Fermions at fillings 1/6, 1/3 and 4/9 of the n = 1 Landau level, with dipolar repulsion

Spin-polarized fermions on the infinite plane are confined to the n = 1 Landau level, with ν particles per flux quantum. Lengths are in magnetic lengths. Parallel dipoles stand side by side in a frozen Gaussian transverse state with oscillator length 1. The net contact term is tuned to zero, and the rest falls as 1/r³. The pair potential is v(r) = (4/√π) ∫₀^∞ s² exp(−s²r²) ds/(1 + 2s²)^(3/2). The level's form factor is F = 1 − (1/2)x, with x = k². We bound ε, the least interaction energy per particle less the uniform mean field, in this projected model.

Bounds are rounded outwards: lower ones and their terms down, and upper ones (the trial states' energies) up. Gaps and percentages come from the printed numbers.

The guiding centres Rⱼ have a structure factor s = ⟨|Σⱼ exp(ik·Rⱼ)|²⟩/N ≥ 0, averaged over angles and without the mean density's peak. Write x = k² and [f] = ∫s f exp(−x/2) dx. A particle has on average aₘ = 2ν − 2(−1)ᵐ + [Lₘ] ≥ 0 partners of relative angular momentum m, with Laguerre's Lₘ(x). The statistics make aₘ = 0 for even m. With U = (1 − (1/2)x)² v̂/(4π), ε = ε₀ + [U]/2, where ε₀ = −½∫U exp(−x/2) dx = −0.087388, rounded down. Since s ≥ 0, any W ≤ U has [W] ≤ [U]. A certificate is a W whose moment the constraints bound from below. Interval arithmetic proves each inequality for all x > 0.

Those are the pair constraints. For three-fermion operators O, ⟨O†O + OO†⟩ ≥ 0 gives matrix conditions on the same unknowns. T2 is for a pair with odd m and a hole with angular momentum j about it, up to some m + j. Its diagonal is aₘ/4 + [ψ] ≥ 1, where ψ = 2(i!/(i + l)!) xˡ Lᵢ⁽ˡ⁾(x)² exp(−x/2), i = min(m, j) and l = |m − j|. T1 is for three particles, up to some total angular momentum, and starts with 3a₁ + a₃ ≥ 16 − 16/(3ν).

ν = 1/6.
W = 0.0643L₀ + 0.0262L₁ + 0.0384L₂ + 0.014L₃ + 0.0048L₄ + 0.0015L₅ = 0.1492 − 0.1717x + 0.1242x²/2 − 0.0482x³/6 + 0.0123x⁴/24 − 0.0015x⁵/120 ≤ U

x | 0.5 | 1 | 1.4 | 2 | 5.3 | 7 | 13.3
U | 0.1020 | 0.0343 | 0.0105 | 0 | 0.1402 | 0.2617 | 0.7964
W | 0.0779 | 0.0321 | 0.0104 | −0.0023 | 0.1397 | 0.2552 | 0.7851

So [W] = 0.1316 − 0.2984ν + 0.0262a₁ + 0.014a₃ + 0.0015a₅, and ε ≥ −0.087388 + 0.040933 = −0.046455.

ν = 1/3. Use T2 for m = 1 and j = 2, with ψ = x(2 − x)² exp(−x/2). The optimum with pair constraints alone violates it, with a₁/4 + [ψ] = 0.769.
W = 0.0213L₀ + 0.002775L₁ + 0.0179L₂ + 0.0021L₃ + 0.0111ψ = 0.044075 − 0.044875x + 0.0242x²/2 − 0.0021x³/6 + 0.0111ψ ≤ U

x | 0.5 | 1 | 1.9 | 4 | 6.7 | 11.8 | 15
U | 0.1020 | 0.0343 | 0.0002 | 0.0627 | 0.2391 | 0.6622 | 0.9514
W | 0.0343 | 0.0177 | 0.0002 | 0.0598 | 0.2390 | 0.6588 | 0.9278

So [W] = 0.07975 − 0.08815ν + 0.0021a₃ + 0.0111(a₁/4 + [ψ] − 1), and ε ≥ −0.08739 + 0.02518 = −0.06221.

ν = 4/9. Use T2 for m = 1 and j = 2, with ψ = x(2 − x)² exp(−x/2). The optimum with pair constraints alone violates it, with a₁/4 + [ψ] = 0.690.
W = 0.0247L₀ + 0.0062L₁ + 0.0186L₂ + 0.0022L₃ + 0.0128ψ = 0.0517 − 0.05x + 0.0252x²/2 − 0.0022x³/6 + 0.0128ψ ≤ U

x | 0.5 | 1 | 1.7 | 4 | 6.8 | 12.3
U | 0.1020 | 0.0343 | 0.0024 | 0.0627 | 0.2465 | 0.7066
W | 0.0410 | 0.0217 | 0.0021 | 0.0575 | 0.2460 | 0.6963

So [W] ≥ 0.04064 + 0.0012a₃ + 0.0128(a₁/4 + [ψ] − 1) + 0.001(3a₁ + a₃ − 4), and ε ≥ −0.08739 + 0.02032 = −0.06707.

Upper bounds come from Hartree–Fock states. Uniform occupation gives νε₀, and each density wave adds its direct energy less its exchange.

State | ν = 1/6 | ν = 1/3 | ν = 4/9
uniform occupation | −0.01456 | −0.0291 | −0.0388
stripes | −0.03514 (period 5.3) | −0.0503 (period 4.9) | −0.0573 (period 5)
triangular Wigner crystal | −0.04203 | −0.0522 | −0.0557
triangular crystal of 2-particle bubbles | −0.02374 | −0.0510 | −0.0584
triangular crystal of 3-particle bubbles | – | −0.0419 | −0.0550

Optimized lower bounds follow, first from the pair constraints up to a given m, and last with one group of them left out.

Constraints | ν = 1/6 | ν = 1/3 | ν = 4/9 | Time
s ≥ 0 alone | −0.08739 | −0.0874 | −0.0874 | –
m ≤ 1 | −0.08739 | −0.0874 | −0.0874 | 0.02 s
m ≤ 3 | −0.05217 | −0.0636 | −0.0689 | 0.03 s
m ≤ 5 | −0.04621 | −0.0633 | −0.0689 | 0.06 s
m ≤ 7 | −0.04490 | −0.0631 | −0.0688 | 0.05 s
m ≤ 11 | −0.04469 | −0.0631 | −0.0687 | 0.06 s
m ≤ 15 | −0.04467 | −0.0630 | −0.0686 | 0.09 s
m ≤ 19 | −0.04463 | −0.0630 | −0.0686 | 0.09 s
pairs and T1 to 15 | −0.04463 | −0.0630 | −0.0661 | 0.2 s
pairs and T2 to 4 | −0.04463 | −0.0621 | −0.0668 | 0.1 s
pairs and T2 to 10 | −0.04460 | −0.0600 | −0.0648 | 0.3 s
pairs and T1 to 15 and T2 to 16 | −0.04453 | −0.0591 | −0.0639 | 1.3 s
m ≤ 19 without the statistics' zeros | −0.04465 | −0.0631 | −0.0688 | –
m ≤ 19 without aₘ ≥ 0 | −0.06072 | −0.0661 | −0.0697 | –

With gaps relative to the best trial state's gain over uniform occupation:
At ν = 1/6, −0.04453 ≤ ε ≤ −0.04203 (9.1%); T1 and T2 close 3.8% of the gap that pairs leave.
At ν = 1/3, −0.0591 ≤ ε ≤ −0.0522 (30%); T1 and T2 close 36% of the gap that pairs leave.
At ν = 4/9, −0.0639 ≤ ε ≤ −0.0584 (28%); T1 and T2 close 46% of the gap that pairs leave.

The first amplitudes at the relaxations' optima are uncertified, and 0 means under 0.0005.

m | 1 | 3 | 5 | 7
pseudopotential Vₘ | 0.0538 | 0.0328 | 0.0142 | 0.00813
ν = 1/6: aₘ with pair constraints | 0 | 0 | 0 | 0
with T1 and T2 | 0 | 0 | 0 | 0
in the best trial state | 0.002 | 0.05 | 0.29 | 0.81
ν = 1/3: aₘ with pair constraints | 0.13 | 0 | 5.05 | 1.29
with T1 and T2 | 0.60 | 0 | 2.83 | 1.68
in the best trial state | 0.28 | 1.40 | 2.08 | 1.52
ν = 4/9: aₘ with pair constraints | 1.01 | 0 | 5.18 | 1.70
with T1 and T2 | 1.23 | 0.55 | 3.07 | 1.97
in the best trial state | 1.26 | 1.22 | 1.98 | 2.29